Ground-state bootstrap of a chain of double wells

On the whole of ℝ³, with ħ = 1, H = ½(p_x² + p_y² + p_z²) + V and
  V = −(x² + y² + z²) + (x⁴ + y⁴ + z⁴) + [(x − y)² + (y − z)²] − 0.25(x + y + z).
Bound the ground energy E₀ on both sides.

Bounds, including derived ones, are rounded outwards (lower ones down, upper ones up). Widths, growth factors and percentages come from the printed numbers, and keep two significant digits.

Expanded, V = x⁴ + y⁴ + z⁴ − 2xy + y² − 2yz − 0.25x − 0.25y − 0.25z. The ground state is invariant under (x, z) → (z, x). The partial derivatives of V are
  V_x = 4x³ − 2y − 0.25
  V_y = 4y³ − 2x + 2y − 2z − 0.25
  V_z = 4z³ − 2y − 0.25
Stationarity, ⟨[H, O]⟩ = 0, gives
  O = xp_x: ⟨p_x²⟩ = 4⟨x⁴⟩ − 2⟨xy⟩ − 0.25⟨x⟩
  O = yp_y: ⟨p_y²⟩ = 4⟨y⁴⟩ − 2⟨xy⟩ + 2⟨y²⟩ − 2⟨yz⟩ − 0.25⟨y⟩
  O = p_x: 4⟨x³⟩ − 2⟨y⟩ − 0.25 = 0
  O = p_y: 4⟨y³⟩ − 2⟨x⟩ + 2⟨y⟩ − 2⟨z⟩ − 0.25 = 0
  O = xp_y − yp_x: −4⟨x³y⟩ + 4⟨xy³⟩ − 2⟨x²⟩ + 2⟨xy⟩ − 2⟨xz⟩ + 2⟨y²⟩ − 0.25⟨x⟩ + 0.25⟨y⟩ = 0
So E₀ = ⟨ε⟩, with ε = 3x⁴ + 3y⁴ + 3z⁴ − 4xy + 2y² − 4yz − 0.375x − 0.375y − 0.375z.

Every state has ⟨O†O⟩ ≥ 0, and the ground state also has ⟨O†[H, O]⟩ ≥ 0, as O cannot lower its energy. For O = ∂_x + W, with a polynomial W, these are ⟨P⟩ ≥ 0 and ⟨N⟩ ≥ 0, where
  P = xV_x + W² − W_x, N = ½V_xx − 2WV_x + 0.5|∇W|², and likewise in the other variables.

From below:
  O = ∂_x − 0.3 + 1.3x − 0.7y − 0.2z + 0.2x² + 0.1y² + 0.1z²: P₁ = 4.04x⁴ + 0.04x²y² + 0.04x²z² + 0.01y⁴ + 0.02y²z² + 0.01z⁴ + 0.52x³ − 0.28x²y − 0.08x²z + 0.26xy² + 0.26xz² − 0.14y³ − 0.04y²z − 0.14yz² − 0.04z³ + 1.57x² − 3.82xy − 0.52xz + 0.43y² + 0.28yz − 0.02z² − 1.43x + 0.42y + 0.12z − 1.21
  O = ∂_y − 0.3 − 0.7x + 1.8y − 0.7z + 0.1x² + 0.2y² + 0.1z²: P₂ = 0.01x⁴ + 0.04x²y² + 0.02x²z² + 4.04y⁴ + 0.04y²z² + 0.01z⁴ − 0.14x³ + 0.36x²y − 0.14x²z − 0.28xy² − 0.14xz² + 0.72y³ − 0.28y²z + 0.36yz² − 0.14z³ + 0.43x² − 4.52xy + 0.98xz + 5.12y² − 4.52yz + 0.43z² + 0.42x − 1.73y + 0.42z − 1.71
  O = ∂_z − 0.3 − 0.2x − 0.7y + 1.3z + 0.1x² + 0.1y² + 0.2z²: P₃ = 0.01x⁴ + 0.02x²y² + 0.04x²z² + 0.01y⁴ + 0.04y²z² + 4.04z⁴ − 0.04x³ − 0.14x²y + 0.26x²z − 0.04xy² − 0.08xz² − 0.14y³ + 0.26y²z − 0.28yz² + 0.52z³ − 0.02x² + 0.28xy − 0.52xz + 0.43y² − 3.82yz + 1.57z² + 0.12x + 0.42y − 1.43z − 1.21
  ε − 0.5P₁ − 0.5P₂ − 0.5P₃ = 0.97x⁴ − 0.05x²y² − 0.05x²z² + 0.97y⁴ − 0.05y²z² + 0.97z⁴ − 0.17x³ + 0.03x²y − 0.02x²z + 0.03xy² − 0.02xz² − 0.22y³ + 0.03y²z + 0.03yz² − 0.17z³ − 0.99x² + 0.03xy + 0.03xz − 0.99y² + 0.03yz − 0.99z² + 0.07x + 0.07y + 0.07z + 2.065
This equals 1.2 + vᵀGv, where the positive pivots of G's Gaussian elimination show that it is a sum of squares:
  v = (z², y², x², z, y, x, 1), G = [0.97, −0.025, −0.025, −0.085, 0.015, −0.01, −0.508; −0.025, 0.97, −0.025, 0.015, −0.11, 0.015, −0.514; −0.025, −0.025, 0.97, −0.01, 0.015, −0.085, −0.508; −0.085, 0.015, −0.01, 0.026, 0.015, 0.015, 0.035; 0.015, −0.11, 0.015, 0.015, 0.038, 0.015, 0.035; −0.01, 0.015, −0.085, 0.015, 0.015, 0.026, 0.035; −0.508, −0.514, −0.508, 0.035, 0.035, 0.035, 0.865], pivots ≈ 0.97, 0.97, 0.97, 0.018, 0.0076, 0.0055, 0.011
Hence E₀ ≥ 1.2.

From above:
  O = ∂_x + 2.8x − 0.1y − 0.1z: N₄ = −22.4x⁴ + 0.8x³y + 0.8x³z + 6x² + 11.2xy − 0.4y² − 0.4yz + 1.4x − 0.05y − 0.05z + 3.93
  O = ∂_y − 0.1x + 3y − 0.1z: N₅ = 0.8xy³ − 24y⁴ + 0.8y³z − 0.4x² + 12.4xy − 0.8xz − 6y² + 12.4yz − 0.4z² − 0.05x + 1.5y − 0.05z + 5.51
  O = ∂_z − 0.1x − 0.1y + 2.8z: N₆ = 0.8xz³ + 0.8yz³ − 22.4z⁴ − 0.4xy − 0.4y² + 11.2yz + 6z² − 0.05x − 0.05y + 1.4z + 3.93
  −ε − 0.17N₄ − 0.16N₅ − 0.17N₆ − 0.1V_x − 0.1V_y − 0.1V_z = 0.808x⁴ − 0.136x³y − 0.136x³z − 0.128xy³ − 0.136xz³ + 0.84y⁴ − 0.128y³z − 0.136yz³ + 0.808z⁴ − 0.4x³ − 0.4y³ − 0.4z³ − 0.956x² + 0.18xy + 0.128xz − 0.904y² + 0.18yz − 0.956z² + 0.3535x + 0.352y + 0.3535z − 2.1428
This is −3.26 plus a sum of squares, whose exact Gram matrix has size 10.
Hence E₀ ≤ 3.26.

Give weight 1 to x, y and z and weight 2 to each momentum. Both conditions, for all O up to a total weight, and stationarity, for products of two such O, form a semidefinite program in the moments. Its least and greatest ⟨H⟩ bound E₀, and its duals are checked exactly. The width between the bounds is relative to the zero-point energy, E₀ − min V ≈ 3.32.

constraints | free moments | lower | upper | width | seconds
⟨V⟩ with position moments only | 21 | −1.3020 | none | — | 0.03
weight 2, without ⟨O†[H, O]⟩ ≥ 0 | 18 | 1.28 | none | — | 0.04
weight 2 (13 operators) | 28 | 1.28 | 3.00 | 0.52 | 0.07
weight 3 (32 operators) | 78 | 2.007 | 2.113 | 0.032 | 0.5
weight 4 (71 operators) | 149 | 2.020622 | 2.0232 | 7.8×10⁻⁴ | 5
weight 5 (140 operators) | 297 | 2.02071879 | 2.0207253 | 2.0×10⁻⁶ | 64

Trial states give E₀ ≤ 2.17 (Hartree product) and E₀ ≤ 2.02071914 (24 oscillator states a variable). The bootstrap's upper bound passes the first at weight 3.

With constraints left out at weight 3, each bound's distance from the opposite end of the best interval, [2.02071879, 2.02071914], grows by the factor in brackets:

restriction | lower | upper
no O above weight 2 mixes variables | 1.999 (×1.6) | 2.18 (×1.7)
⟨O†O⟩ only without momenta | 0.33 (×120) | 2.83 (×8.8)
⟨O†[H, O]⟩ ≥ 0 only to weight 2, stationarity kept | 1.28 (×54) | 3.00 (×11)
⟨O†O⟩ only to weight 2 | 1.28 (×54) | 2.99 (×11)
no O of weight 3 acts on x or z | 1.53 (×36) | 2.75 (×7.9)

The same constraints bound other means. The further columns are uncertified.

mean of | certified at weight 3 | a loose optimum at weight 2, without ⟨O†[H, O]⟩ ≥ 0 | Hartree product state
x | [0.180, 0.262] | 0.054 | 0.25
y | [0.188, 0.268] | 0.057 | 0.26
x² | [0.333, 0.376] | 0.56 | 0.33
y² | [0.303, 0.346] | 0.52 | 0.29
xy | [0.115, 0.160] | 0.30 | 0.065
xz | [0.065, 0.117] | 0.23 | 0.062
x⁴ | [0.301, 0.345] | 0.32 | 0.29
p_x² | [0.923, 1.003] | 0.67 | 0.95

O = x − z − 0.07x² − 0.05xy + 0.05yz + 0.07z² − 0.11x³ − 0.06x²y + 0.06yz² + 0.11z³ has zero mean, ⟨O[H, O]⟩ ≤ 0.7532 and ⟨O²⟩ ≥ 0.3598, so E₁ − E₀ ≤ 2.094 (diagonalization gives 1.126). A Gaussian with variances 0.26, 0.22 and 0.26, centred at (0.21, 0.23, 0.21), gives E₀ ≤ 2.212, above the best upper bound by 5.8% of the zero-point energy. The harmonic approximation min V + ½Σω, with min V ≈ −1.302 and ω ≈ 2.23, 2.64, 3.31, gives 2.788, which is provably too high.